Moment hierarchy for the mixed-spin (1/2, 2) Heisenberg model on a 3/8-depleted simple cubic lattice, J = (0.3, 1, 0.6)

Spins 1/2 (A, B and C sites) and 2 (D sites) sit on an infinite simple cubic lattice with 3/8 of its sites removed. Its 3D cell has five sites (A, B1, B2, C, D), and B1(−1,0,0) is B1 shifted by (−1,0,0) cells. Each cell's ten bonds form three symmetry classes:
class 1, J₁ = 0.3: A–B1, A–B1(−1,0,0), A–B2, A–B2(−1,0,0) (making one-dimensional strands)
class 2, J₂ = 1: B1–C, B1–C(−1,0,0), B2–C(0,0,−1), B2–C(−1,0,−1) (making one-dimensional strands)
class 3, J₃ = 0.6: A–D, A–D(0,1,0) (making chains)
H = Σ J Sᵢ·Sⱼ counts each bond once, with ħ = 1. Bound the ground-state energy per site, e.

Bounds and proved ranges are rounded outwards (lower ends down, upper ends up). Gaps and percentages come from the printed numbers.

Let c₁, c₂, c₃ be the means of ⟨S·S⟩ over each class. Then e = 0.24 c₁ + 0.8 c₂ + 0.24 c₃. Squares give a first bound. Their four-spin terms cancel by S×S = iS, and an unbonded pair is given its extreme S·S.
Let S be A's spin, and L₁ the sum over B1, B1(−1,0,0), B2, B2(−1,0,0) and L₃ the sum over D, D(0,1,0). For U = −5.9 S − 0.2 L₁ − 0.5 L₃ + iS×(0.5 L₁ + L₃) and V = 2.9 + S·(0.5 L₁ + L₃),
  0 ≤ U†·U + V² = 34.5175 + 10.71 S·L₁ + 21.5 S·L₃ + 0.2275 L₁² + 0.95 L₁·L₃ + L₃².
On average S·L₁ = 4c₁, S·L₃ = 2c₃, L₁² ≤ 6, L₁·L₃ ≤ 8 and L₃² ≤ 20, so 42.84 c₁ + 43c₃ ≥ −63.4825.
Let S be C's spin, and L₂ the sum over B1, B1(1,0,0), B2(0,0,1), B2(1,0,1). For U = −3S − 0.5 L₂ + iS×L₂ and V = 1.5 + S·L₂,
  0 ≤ U†·U + V² = 9 + 10S·L₂ + L₂².
On average S·L₂ = 4c₂ and L₂² ≤ 6, so 40c₂ ≥ −15.
Multiplying by 0.005581 and 0.02 and adding gives e ≥ −0.6543 + R, with the remainder R = 0.00091 c₁ + 0.00002 c₃ (rounded away from zero). Since c₁ ≥ −3/4 and c₃ ≥ −3/2, R ≥ −0.00072. So e ≥ −0.6551.

Any state bounds e from above. These repeat a unit along the given cell vectors, perhaps with commuting or disjoint gates on top, so that interval arithmetic can evaluate them on the infinite lattice.
optimized unit | repeated by | e ≤
five unentangled spins | (1,0,0) (0,1,0) (0,0,1) | −0.5 + 10⁻⁶
five spins with 10 commuting gates exp(−iθSᶻSᶻ), one a bond, in local axes | (1,0,0) (0,1,0) (0,0,1) | −0.6183
one 12-site and one 8-site cluster | (2,1,−1) (1,0,1) (1,−1,0) | −0.6120
one 12-site and one 8-site cluster joined by one 4-site and four 3-site gates | (2,1,−1) (1,0,1) (1,−1,0) | −0.6280

The matrix ⟨P†Q⟩ over any list of operators is positive semidefinite in every state. A ground state averaged over symmetries keeps its energy, so entries can be equated under translations and 8 point operations, and many vanish or coincide by spin symmetries and time reversal. Optimizing over the remaining entries, or moments, is a semidefinite program, whose dual certificate is verified in interval arithmetic. Lists are centred on A, B1, C and D, with 1 included, and reach is the sum of an operator's sites' distances from the centre, in bonds. For example, with A, B1, D as sites 0 to 2, the matrix's real part, summed over components, includes
P \ Q | S₀ | S₁ | S₂ | iS₀×S₁ | iS₀×S₂
S₀ | 3/4 | c₁ | c₃ | −c₁ | −c₃
S₁ | c₁ | 3/4 | ⟨S₁·S₂⟩ | c₁ | 0
S₂ | c₃ | ⟨S₁·S₂⟩ | 6 | 0 | c₃
iS₀×S₁ | −c₁ | c₁ | 0 | 3/8 − (1/2)c₁ | (1/2)⟨S₁·S₂⟩
iS₀×S₂ | −c₃ | 0 | c₃ | (1/2)⟨S₁·S₂⟩ | 3 − (1/2)c₃

rung | operators added (how many at each centre) | moments | e ≥ | relative gap to −0.6280 | uncertified c₁, c₂, c₃ | seconds
1 | Sᵢ to reach 1 (7+5+5+3) | 15 | −1.2892 | 105% | −0.75, −0.75, −2.12 | <0.1
2 | Sᵢ to reach 3 (43+33+37+31) | 150 | −1.2892 | 105% | −0.75, −0.75, −2.12 | <0.1
3 | Sᵢ·Sⱼ on bonds to reach 3 (20+20+16+12) | 222 | −0.8249 | 31% | −0.44, −0.50, −1.33 | <0.1
4 | Sᵢ×Sⱼ on bonds to reach 3 (20+20+16+12) | 361 | −0.6656 | 6.0% | −0.24, −0.38, −1.27 | 0.1
5 | rank-2 SᵢSⱼ on bonds to reach 3 (20+20+16+12) | 361 | −0.6656 | 6.0% | −0.24, −0.38, −1.27 | 0.1
6 | products of spins two steps apart to reach 2 (75+54+42+33) | 853 | −0.6401 | 1.9% | −0.22, −0.37, −1.22 | 0.7
7 | three-spin products to reach 2 (60+24+24+4) | 1010 | −0.6395 | 1.8% | −0.22, −0.37, −1.22 | 1
8 | Sᵢ to reach 4 (77+77+65+71); Sᵢ·Sⱼ on bonds to reach 5 (54+44+48+38); Sᵢ×Sⱼ on bonds to reach 5 (54+44+48+38); rank-2 SᵢSⱼ on bonds to reach 5 (54+44+48+38); three-spin products to reach 4 (132+104+88+44) | 4325 | −0.6367 | 1.4% | −0.22, −0.37, −1.22 | 27
Rank 2 is the symmetric traceless part of the tensor product, and pairs two steps apart get all three products. Three-spin products live on connected triples, as Sᵢ(Sⱼ·Sₖ) and Sᵢ·(Sⱼ×Sₖ). The levels of a two-arm star require 2c₃ ≥ −2.5, but rungs 1, 2, 3, 4 and 5 have −4.24, −4.24, −2.66, −2.54 and −2.54. Rung 6 has −2.44.

Starting from rung 7's −0.6395, each group of operators is either dropped or extended by one shell, and the extensions' gains were used to choose rung 8:
operators | e ≥ if dropped | next reach (how many) | moments | e ≥ if extended
Sᵢ | −0.6468 | 4 (77+77+65+71) | 1797 | −0.6390
Sᵢ·Sⱼ on bonds | −0.6397 | 5 (54+44+48+38) | 1418 | −0.6394
Sᵢ×Sⱼ on bonds | −0.6460 | 5 (54+44+48+38) | 1816 | −0.6383
rank-2 SᵢSⱼ on bonds | −0.6395 | 5 (54+44+48+38) | 2224 | −0.6395
products of spins two steps apart | −0.6454 | not run | – | –
three-spin products | −0.6401 | 3 (116+88+72+44) | 1445 | −0.6375
Dropping Sᵢ costs most, 0.0073 or 63% of that rung's gap. Of the extensions that were run, that of three-spin products gains most, 0.002 or 17% of that rung's gap. Adding Sᵢ·Sⱼ on bonds gained 0.4643 at first, but only 0.0002 of that is lost by dropping them now.

Rung 8 raises the −0.6551 worked out above to −0.6367, with a separate certificate that isn't printed. So −0.6367 ≤ e ≤ −0.6280, which is 0.1280 to 0.1367 below the unentangled state's −0.5. Quantum Monte Carlo on 960 sites at temperature 1/20 gives an uncertified −0.6311 ± 0.0001, 64% of the way from the lower bound to the upper. Minimizing and maximizing a mean under rung 7 and e ≤ −0.6280 bounds it too.
symmetry-averaged mean | rung 8, uncertified | best trial state | proved range
c₁ | −0.217 | −0.186 | −0.279 to −0.143
c₂ | −0.365 | −0.361 | −0.370 to −0.347
c₃ | −1.219 | −1.228 | −1.242 to −1.123
S·S on A–A(1,0,0) (2 steps) | 0.182 | not run | −0.019 to 0.247
S·S on A–C(−1,0,0) (2 steps) | 0.157 | not run | 0.058 to 0.221
S·S on A–D(1,0,0) (3 steps) | −0.824 | not run | −1.091 to 0.090
S·S on A–B1(1,0,0) (3 steps) | −0.191 | not run | not run
S·S on A–A(1,1,0) (4 steps) | 0.180 | not run | not run

At other values of J₃, rung 7 and a state with commuting gates, its repeating unit and angles chosen afresh for each row, give these bounds, beside the rung's uncertified means:
J₃ | e ≥ | e ≤ | relative gap | c₁ | c₂ | c₃ | S·S on A–A(1,0,0)
0 | −0.3699 | −0.3394 | 9.0% | −0.33 | −0.36 | 0.00 | 0.24
0.2 | −0.4485 | −0.4274 | 4.9% | −0.27 | −0.37 | −1.14 | 0.21
0.4 | −0.5426 | −0.5221 | 3.9% | −0.24 | −0.37 | −1.20 | 0.19
0.8 | −0.7374 | −0.7150 | 3.1% | −0.21 | −0.37 | −1.23 | 0.18
1 | −0.8358 | −0.8119 | 2.9% | −0.20 | −0.37 | −1.23 | 0.18
1.4 | −1.0333 | −1.0063 | 2.7% | −0.19 | −0.37 | −1.24 | 0.17